A lower bound from overlapping impurity models for dibenz[a,j]anthracene in the Hubbard model

The molecule is C₂₂H₁₄, with the SMILES c1ccc2c(c1)ccc1cc3ccc4ccccc4c3cc12. Its 22 carbons, numbered in that order, have one π orbital each, and the 26 bonds are 1–2–3–4–5–6, 7–8–…–22, 1–6, 4–22, 5–7, 9–22, 11–20 and 14–19. The Hamiltonian is H = −t Σ hᵢⱼ + U Σ nᵢ↑nᵢ↓, where hᵢⱼ = Σσ (c†ᵢσ cⱼσ + h.c.) hops along a bond. Here t = 1 and U = 4, so energies are in units of t.

We bound E₀, the lowest energy of this finite lattice model with 22 π electrons, by writing H as small impurity models plus free electrons.

Bounds are rounded outwards (lower ones down, upper ones up). Gaps and their percentages come from the printed numbers.

The Hückel levels are ±2.522, ±2.303, ±1.940, ±1.618, ±1.512, ±1.303, ±1.258, ±1, ±0.874, ±0.618 and ±0.492, so 22 free electrons close a shell below a gap of 0.984. The best determinant found, which breaks spin symmetry with |n↑ − n↓| up to 0.78, gives −11.972 and a matrix-product state of bond dimension 320 gives E₀ ≤ −14.597. The difference, 2.625, serves as the correlation energy.

Let P be the spin-summed density matrix of free electrons at a temperature τ. For τ = 1, the best of seven tried for single atoms, the chemical potential is 0.00 and the occupations, each rounded from its full value, are 1.85, 1.82, 1.75, 1.67, 1.64, 1.57, 1.56, 1.46, 1.41, 1.30, 1.24, 0.76, 0.70, 0.59, 0.54, 0.44, 0.43, 0.36, 0.33, 0.25, 0.18 and 0.15. In P, atom i is tied to just one other orbital, its bath fᵢ ∝ Σ Pᵢⱼcⱼ over j ≠ i. Since 4n↑n↓ = 2(n − 1)² + 2(n − 1), we take from H, for each atom, the two-orbital piece 2(nᵢ − 1)² − vΣσ(c†ᵢσfᵢσ + h.c.), with fᵢ normalized. What remains has no interaction, and the lowest energies of all the parts add up to a lower bound, although the fᵢ overlap. A piece's lowest energy is 1 − √(1 + 4v²). Below, fᵢ is row i of 100P, rounded and without its smallest entries, for the first of the equivalent atoms; v is tuned; and the slack is the piece's mean in the symmetry-averaged trial state less its bound.

atoms | fᵢ ∝ | v | energy ≥ | slack
1, 16 | 41c₂ + 41c₆ − 5c₄ − 2c₇ | 0.61 | −0.5775 | 0.098
2, 17 | 41c₁ + 41c₃ − 5c₅ − 2c₂₂ | 0.61 | −0.5775 | 0.099
3, 18 | 41c₂ + 39c₄ − 5c₆ − 2c₇ − 2c₉ − 2c₂₁ | 0.6 | −0.5621 | 0.108
4, 19 | 39c₃ + 37c₅ + 36c₂₂ − 5c₁ − 5c₈ − 2c₁₀ − 2c₂₀ | 0.69 | −0.7043 | 0.146
5, 14 | 39c₆ + 39c₇ + 37c₄ − 5c₂ − 4c₉ − 2c₂₁ | 0.74 | −0.7862 | 0.147
6, 15 | 41c₁ + 39c₅ − 5c₃ − 2c₈ − 2c₂₂ | 0.6 | −0.5621 | 0.110
7, 13 | 41c₈ + 39c₅ − 5c₂₂ − 2c₁ − 2c₃ − 2c₁₀ | 0.6 | −0.5621 | 0.115
8, 12 | 41c₇ + 39c₉ − 5c₄ − 2c₆ − 2c₁₁ − 2c₂₁ | 0.61 | −0.5775 | 0.116
9, 11 | 39c₈ + 39c₁₀ + 37c₂₂ − 4c₅ − 4c₂₀ − 2c₃ − 2c₁₂ | 0.74 | −0.7862 | 0.149
10 | 39c₉ + 39c₁₁ − 5c₂₁ − 2c₄ − 2c₇ − 2c₁₃ − 2c₁₉ | 0.57 | −0.5165 | 0.133
20, 22 | 39c₂₁ + 37c₁₁ + 36c₁₉ − 5c₁₃ − 4c₉ − 2c₄ − 2c₁₅ − 2c₁₇ | 0.68 | −0.6881 | 0.149
21 | 39c₂₀ + 39c₂₂ − 5c₁₀ − 2c₃ − 2c₅ − 2c₈ − 2c₁₂ − 2c₁₄ − 2c₁₈ | 0.57 | −0.5165 | 0.127

The 22 pieces add up to at least −13.8002. H's one-body matrix less theirs has eigenvalues e = ±0.7061, ±0.5397, ±0.3213, ±0.1878, ±0.1412, ±0.0823, ±0.0796, ±0.0241, ±0.0124, ±0.0055 and ±0.0001, and the remainder is Σ e(n − 1) over those orbitals. With 22 electrons Σ e(n − 1) is at least −4.201, so E₀ ≥ −4.201 − 13.8002 = −18.0012. The 22 pieces' slacks add up to 2.734, which is 80% of the 3.4042 between this and the upper bound. The pieces take so much hopping that the gap at the Fermi level shrinks from 0.984 to almost nothing in the remainder.

With P unrounded, τ sets how far the baths reach. A piece can also be a bond with its baths (orthogonalized to it and each other), any one-body terms and tuned shares of U. Each bound is found and verified in about 0.5 s for atoms and 2.5 s for bonds, and gaps are shares of the correlation energy.

τ | neighbours' share of Σ Pᵢⱼ², i ≠ j | E₀ ≥ from 22 atoms | gap | E₀ ≥ from 26 bonds | gap
0.1 | 85% | −21.003 | 244% | −18.418 | 146%
0.2 | 87% | −20.461 | 223% | −18.021 | 130%
0.3 | 90% | −19.729 | 196% | −17.461 | 109%
0.5 | 95% | −18.705 | 156% | −16.590 | 76%
0.7 | 97% | −18.235 | 139% | −16.149 | 59%
1 | 99% | −18.015 | 130% | −15.829 | 47%
2 | 99.9% | −18.078 | 133% | −16.203 | 61%

Without baths, the bounds and gaps are −30.880 (620%) for atoms, −25.774 (426%) for bonds, −20.176 (213%) for triples and −17.100 (95%) for connected sets of four. At best, −15.829 ≤ E₀ ≤ −14.597. At other U, the best of those temperatures give:

U | best determinant | E₀ ≤ | τ | E₀ ≥ from atoms | gap | τ | E₀ ≥ from bonds | gap
0.5 | −28.129 | −28.216 | 0.2 | −28.413 | 226% | 0.1 | −28.284 | 78%
1 | −25.379 | −25.727 | 0.3 | −26.379 | 187% | 0.2 | −25.975 | 71%
2 | −19.879 | −21.283 | 0.5 | −23.049 | 126% | 0.7 | −21.963 | 48%
8 | −6.357 | −8.185 | 2 | −11.717 | 193% | 2 | −9.343 | 63%